Bounds on the spin states of a square of two-orbital ions with 11 electrons

The cluster has eight orbitals and 11 electrons, with model parameters in eV:
- ions A, B, C and D: orbitals a and b at ε = 0; U = 1.5, J = 0.3
Each atom has Σ εᵢnᵢ + U Σ nᵢ↑nᵢ↓, plus Kanamori's (U − 5J/2)nᵢnⱼ − 2J Sᵢ·Sⱼ + J(c†ᵢ↑c†ᵢ↓cⱼ↓cⱼ↑ + h.c.) for each pair of its orbitals. The hopping −t Σσ (c†ᵢσ cⱼσ + h.c.) has t = 0.6 for A(a)–B(a), B(a)–C(a), C(a)–D(a) and A(a)–D(a); t = 0.3 for A(b)–B(b), B(b)–C(b), C(b)–D(b) and A(b)–D(b).

E(S) is this finite model's lowest energy with total spin S, measured from 9.6 eV, the rounded minimum without hopping. Which spin is lowest, and how much of the Hilbert space does a proof need?

Bounds are rounded outwards (lower ones down, upper ones up, after a tiny safety margin that can shift even round values). Unless stated otherwise, differences and percentages come from the printed numbers.

Write n(s) for an atom with n electrons and spin s. The atomic multiplets used below are
- A, B, C and D: 1(1/2) at 0; 2(1) at 0.6; 2(0) at 1.2 and 1.8; 3(1/2) at 3; 4(0) at 6

Sort the states of spin S into classes by the multiplet on each atom, merging classes that differ by a symmetry of the bond pattern. If a state's parts have lengths xₖ, then ⟨H⟩ ≥ Σ fₖxₖ² − 2Σ τₖₗxₖxₗ, where fₖ is class k's atomic energy and τₖₗ, for l < k, is the norm of the hopping between two classes. So this comparison matrix's lowest eigenvalue bounds E(S) from below. H also conserves the parity of the electron count in each of {A(a), B(a), C(a), D(a)} and {A(b), B(b), C(b), D(b)}, so each parity sector can have its own matrix, and E(S) is at least the least of their bounds. Numerically a lowest state lies in (even, odd) for S = 1/2, 3/2 and 5/2. There the matrix has 28 classes for S = 1/2, 15 classes for S = 3/2 and three classes for S = 5/2, of which the table lists the main ones. Hopping within a class lowers f by the amount shown.

class | A B C D | f | τ to earlier rows, S = 1/2 | τ to earlier rows, S = 3/2 | τ to earlier rows, S = 5/2 | x² at the bound, S = 1/2 | true weight
1 | 3(1/2) 3(1/2) 3(1/2) 2(1) | 0 | 0.786 within | 0.900 within | 1.01 within | 0.257 | 0.409
2 | 3(1/2) 3(1/2) 3(1/2) 2(0) | 0.6 | 1.11 to 1, 0.779 within | 0.949 to 1, 0.900 within | no such state | 0.152 | 0.133
3 | 4(0) 2(1) 3(1/2) 2(1) | 0.6 | 0.995 to 1 | 1.02 to 1 | 1.04 to 1 | 0.028 | 0.084
4 | 4(0) 3(1/2) 2(1) 2(1) | 0.6 | 0.900 to 1, 0.735 to 3, 0.300 within | 0.900 to 1, 0.794 to 3, 0.300 within | 0.900 to 1, 0.849 to 3, 0.300 within | 0.061 | 0.120
5 | 3(1/2) 3(1/2) 3(1/2) 2(0) | 1.2 | 0.844 to 1, 0.596 to 2, 0.506 within | 0.754 to 1, 0.671 to 2, 0.506 within | no such state | 0.066 | 0.039
6 | 4(0) 2(1) 3(1/2) 2(0) | 1.2 | 0.822 to 1, 0.794 to 2, 0.581 to 4 | 0.822 to 1, 0.900 to 2, 0.581 to 4 | no such state | 0.053 | 0.035
7 | 4(0) 3(1/2) 2(0) 2(1) | 1.2 | 0.794 to 2, 0.671 to 3, 0.450 to 6 | 0.900 to 2, 0.750 to 3, 0.450 to 6 | no such state | 0.028 | 0.017
8 | 4(0) 3(1/2) 2(1) 2(0) | 1.2 | 0.822 to 1, 0.300 to 6, 0.600 to 7 | 0.822 to 1, 0.600 to 6, 0.600 to 7 | no such state | 0.033 | 0.017
9 | 4(0) 2(1) 3(1/2) 2(0) | 1.8 | 0.794 to 1, 0.260 to 4, 0.794 to 5, 0.335 to 7 | 0.794 to 1, 0.260 to 4, 0.900 to 5, 0.335 to 7 | no such state | 0.025 | 0.008
10 | 4(0) 3(1/2) 2(0) 2(0) | 1.8 | 0.822 to 2, 0.581 to 6, 0.600 within | no such state | no such state | 0.027 | 0.017
11 | 4(0) 3(1/2) 2(1) 2(0) | 1.8 | 0.794 to 1, 0.150 to 9 | 0.794 to 1, 0.300 to 9 | no such state | 0.019 | 0.003
12 | 4(0) 2(0) 3(1/2) 2(0) | 2.4 | 0.794 to 2, 0.822 to 5, 0.520 to 8, 0.335 to 10, 0.581 to 11 | no such state | no such state | 0.019 | 0.003
13 | 4(0) 3(1/2) 1(1/2) 3(1/2) | 2.4 | 1.06 to 4, 0.581 to 7, 0.581 to 8, 0.779 to 10, 0.561 to 11 | 0.900 to 4, 0.671 to 7, 0.671 to 8, 0.636 to 11 | no such state | 0.029 | 0.019
14 | 4(0) 3(1/2) 3(1/2) 1(1/2) | 2.4 | 1.04 to 1, 0.671 to 2, 0.822 to 4, 0.600 to 5, 0.474 to 7, 0.474 to 8, 0.636 to 10, 0.474 to 11, 0.849 to 13 | 0.849 to 1, 0.671 to 2, 0.671 to 4, 0.600 to 5, 0.474 to 7, 0.474 to 8, 0.474 to 11, 0.849 to 13 | no such state | 0.102 | 0.063
the rest | … | … | … | … | … | 0.101 | 0.033

With their entries unrounded, the whole matrices' lowest eigenvalues are at least −4.632, −3.969 and −2.111. Next, keep all states below a cut in f. Alone they give an upper bound. Keeping their coupling to the rest, whose own block is replaced by floors from its comparison matrix, gives a lower bound. For S = 1/2 the cuts keep 272 and 864 of 1008 states. The last row is a verified diagonalization, and the others took 3.2 s in all.

method | E(1/2) | E(3/2) | E(5/2)
classes by charge alone | ≥ −3.727 | ≥ −3.441 | ≥ −2.445
classes by multiplet | ≥ −4.856 | ≥ −4.275 | ≥ −2.445
classes by multiplet and parity | ≥ −4.664 | ≥ −4.051 | ≥ −2.188
cut at 1 eV | [−3.730, −1.817] | [−2.875, −1.844] | [−1.549, −1.548]
cut at 3 eV | [−2.537, −2.448] | [−2.333, −2.332] | [−1.549, −1.548]
all states | [−2.5324, −2.5323] | [−2.3322, −2.3321] | [−1.5487, −1.5486]

For S = 1/2 the multiplet bound in the sector shown misses the last row's upper end by 2.0997 eV, or 83% of |E(1/2)|, which measures the gain from hopping. Making the true state's couplings between classes all negative accounts for 1% of the unrounded slack; that part is interference around loops of classes. Finer classes needn't help: for S = 1/2 and 3/2, splitting the charge classes by multiplet lowers the bound. The ground state is a doublet, and the quartet is 200.1 to 200.3 meV higher. Given its upper bound, the rows down to the cut at 3 eV already exclude the other spins shown.

With every hopping scaled, the bound by multiplet and parity and a numerical eigenvector give these brackets.

factor | E(1/2) | E(3/2) | E(5/2) | width/|E(1/2)|
0.25 | [−0.684, −0.388] | [−0.658, −0.388] | [−0.449, −0.299] | 76%
0.5 | [−1.881, −1.018] | [−1.707, −0.976] | [−1.011, −0.690] | 85%
1.5 | [−7.588, −4.184] | [−6.482, −3.766] | [−3.381, −2.432] | 81%
2 | [−10.553, −5.894] | [−8.938, −5.229] | [−4.579, −3.324] | 79%